Three lower bounds compared for a Morse-like well

(a) A particle on the line has H = −d²/dx² + V with V = 2e^(−4x) + e^(−2x) − 4e^(−x) (ħ²/2m = 1). E₀ is its lowest energy. Bound E₀ by a solvable potential, by a factorization and by Temple's inequality.
(b) As in (a), with V = 2e^(−4x) + e^(−2x) − 6e^(−x).

Bounds are rounded outwards (lower ones down, upper ones up), and energy variances are rounded up. Gaps, percentages and ratios of misses come from the rounded numbers as printed.

(a) Put y = e^(−x) > 0, so that y′ = −y and V = 2y⁴ + y² − 4y.

The Morse potential V₀ = 121y²/36 − 44y/9 has levels eₙ = −(5/6 − n)² for n < 5/6, and a continuum from 0. Since
  V − V₀ + 7/81 = 2y⁴ − 85y²/36 + 8y/9 + 7/81 = (y − 2/3)²(2y² + 31y/12 + 7/36) + y³/12 ≥ 0
min–max gives E₀ ≥ −25/36 − 7/81 = −253/324.

For real W(x), integrating ‖ψ′ + Wψ‖² by parts gives H = A†A + U, with A = d/dx + W and U = V + W′ − W². As A†A ≥ 0, E₀ ≥ inf U, and a number lies under U if the difference can be written with no negative term. With W = ky² + by + a, U = (2 − k²)y⁴ − 2bky³ + (−2ak − b² − 2k + 1)y² − (2ab + b + 4)y − a², and inf U is largest near a = 0.693, b = −1.46 and k = −0.904. For W = −9y²/10 − 22y/15 + 7/10,
  W′ = 9y²/5 + 22y/15 and W² = 81y⁴/100 + 66y³/25 + 401y²/450 − 154y/75 + 49/100
  U = 119y⁴/100 − 66y³/25 + 859y²/450 − 12y/25 − 49/100
  U + 53/100 = (y − 1/5)²[(119/100)(y − 541/595)² + 7957/669375] + 136y/28125 + 97/562500 ≥ 0
so E₀ ≥ −53/100 = −0.53.

Let E₁ be the bottom of the rest of the spectrum. The Morse potential V₀ = 4y² − 6y has levels eₙ = −(1 − n)² for n < 1, and a continuum from 0. Since
  V − V₀ = 2y⁴ − 3y² + 2y = 2y²(y − 2/3)² + (8/3)y(y − 35/48)² + 503y/864 ≥ 0
min–max gives E₁ ≥ 0. If E₁ ≥ ρ, then (H − E₀)(H − ρ) ≥ 0, so a state of mean energy η < ρ and variance σ² gives Temple's bounds η − σ²/(ρ − η) ≤ E₀ ≤ η.

For ψ = (1 + 3y)φ with φ = √y·e^(−3y), Hψ = (6y⁵ + 2y⁴ − 24y³ + 16y² − 19y/4 − 1/4)φ. Averaging over the normalized φ², ⟨yⁿ⁺¹⟩/⟨yⁿ⟩ = (n + 1)/6, so ⟨y⟩ = 1/6, ⟨y²⟩ = 1/18, ⟨y³⟩ = 1/36, ⟨y⁴⟩ = 1/54, ⟨y⁵⟩ = 5/324, ⟨y⁶⟩ = 5/324, ⟨y⁷⟩ = 35/1944, ⟨y⁸⟩ = 35/1458, ⟨y⁹⟩ = 35/972 and ⟨y¹⁰⟩ = 175/2916. Then
  ‖ψ‖² = ⟨9y² + 6y + 1⟩ = 1/2 + 1 + 1 = 5/2
  (ψ, Hψ) = ⟨18y⁶ + 12y⁵ − 70y⁴ + 24y³ + 7y²/4 − 11y/2 − 1/4⟩ = 5/18 + 5/27 − 35/27 + 2/3 + 7/72 − 11/12 − 1/4 = −89/72
  ‖Hψ‖² = ⟨36y¹⁰ + 24y⁹ − 284y⁸ + 96y⁷ + 583y⁶ − 790y⁵ + 483y⁴ − 140y³ + 233y²/16 + 19y/8 + 1/16⟩ = 175/81 + 70/81 − 4970/729 + 140/81 + 2915/324 − 1975/162 + 161/18 − 35/9 + 233/288 + 19/48 + 1/16 = 24821/23328
so η = (−89/72)/(5/2) = −89/180 and σ² = (24821/23328)/(5/2) − (89/180)² < 0.182. Thus E₀ ≥ −89/180 − 0.182/(89/180) > −0.863.

So −0.530 ≤ E₀ ≤ −0.494, a gap of 7.0% of the binding energy. Numerically (uncertified) E₀ ≈ −0.5116. On the same scale the lower bounds −0.781, −0.530 and −0.863 miss it by 53%, 3.6% and 69%, and the upper by 3.4%. Here the factorization comes 0.2694/0.0184 ≈ 15 times closer than the solvable potential.

(b) Put y = e^(−x) > 0, so that y′ = −y and V = 2y⁴ + y² − 6y.

The Morse potential V₀ = 49y²/9 − 77y/9 has levels eₙ = −(4/3 − n)² for n < 4/3, and a continuum from 0. Since
  V − V₀ = 2y⁴ − 40y²/9 + 23y/9 = 2y²(y − 5/6)² + (10/3)y(y − 7/8)² + y/288 ≥ 0
min–max gives E₀ ≥ −16/9.

With W = ky² + by + a, U = (2 − k²)y⁴ − 2bky³ + (−2ak − b² − 2k + 1)y² − (2ab + b + 6)y − a², and inf U is largest near a = 1.13, b = −1.52 and k = −0.966. For W = −y² − 3y/2 + 9/8,
  W′ = 2y² + 3y/2 and W² = y⁴ + 3y³ − 27y/8 + 81/64
  U = y⁴ − 3y³ + 3y² − 9y/8 − 81/64
  U + 176/125 = y⁴ − 3y³ + 3y² − 9y/8 + 1139/8000 = (y² − 3y/2 + 3/8)² + 7/4000 ≥ 0
so E₀ ≥ −176/125 = −1.408.

With the same comparison to V₀ = 49y²/9 − 77y/9, min–max gives E₁ ≥ −1/9.

For ψ = (1 − y/3)φ with φ = y² e^(−3y), (H + 1)ψ = (−2y⁵/3 + 2y⁴ + 8y³/3 − 13y² + 35y/3 − 3)φ. Averaging over the normalized φ², ⟨yⁿ⁺¹⟩/⟨yⁿ⟩ = (n + 4)/6, so ⟨y⟩ = 2/3, ⟨y²⟩ = 5/9, ⟨y³⟩ = 5/9, ⟨y⁴⟩ = 35/54, ⟨y⁵⟩ = 70/81, ⟨y⁶⟩ = 35/27, ⟨y⁷⟩ = 175/81, ⟨y⁸⟩ = 1925/486, ⟨y⁹⟩ = 1925/243 and ⟨y¹⁰⟩ = 25025/1458. Then
  ‖ψ‖² = ⟨y²/9 − 2y/3 + 1⟩ = 5/81 − 4/9 + 1 = 50/81
  (ψ, (H + 1)ψ) = ⟨2y⁶/9 − 4y⁵/3 + 10y⁴/9 + 7y³ − 152y²/9 + 38y/3 − 3⟩ = 70/243 − 280/243 + 175/243 + 35/9 − 760/81 + 76/9 − 3 = −47/243
  ‖(H + 1)ψ‖² = ⟨4y¹⁰/9 − 8y⁹/3 + 4y⁸/9 + 28y⁷ − 544y⁶/9 − 56y⁵/3 + 1973y⁴/9 − 958y³/3 + 1927y²/9 − 70y + 9⟩ = 50050/6561 − 15400/729 + 3850/2187 + 4900/81 − 19040/243 − 3920/243 + 69055/486 − 4790/27 + 9635/81 − 140/3 + 9 = 3113/13122
so η = −1 + (−47/243)/(50/81) = −197/150 and σ² = (3113/13122)/(50/81) − (47/150)² < 0.287. Thus E₀ ≥ −197/150 − 0.287/(−1/9 + 197/150) > −1.553.

So −1.408 ≤ E₀ ≤ −1.313, a gap of 6.9% of the binding energy. Numerically (uncertified) E₀ ≈ −1.3837. On the same scale the lower bounds −1.778, −1.408 and −1.553 miss it by 28%, 1.8% and 12%, and the upper by 5.1%. Here the factorization comes 0.1693/0.0243 ≈ 7.0 times closer than Temple's inequality.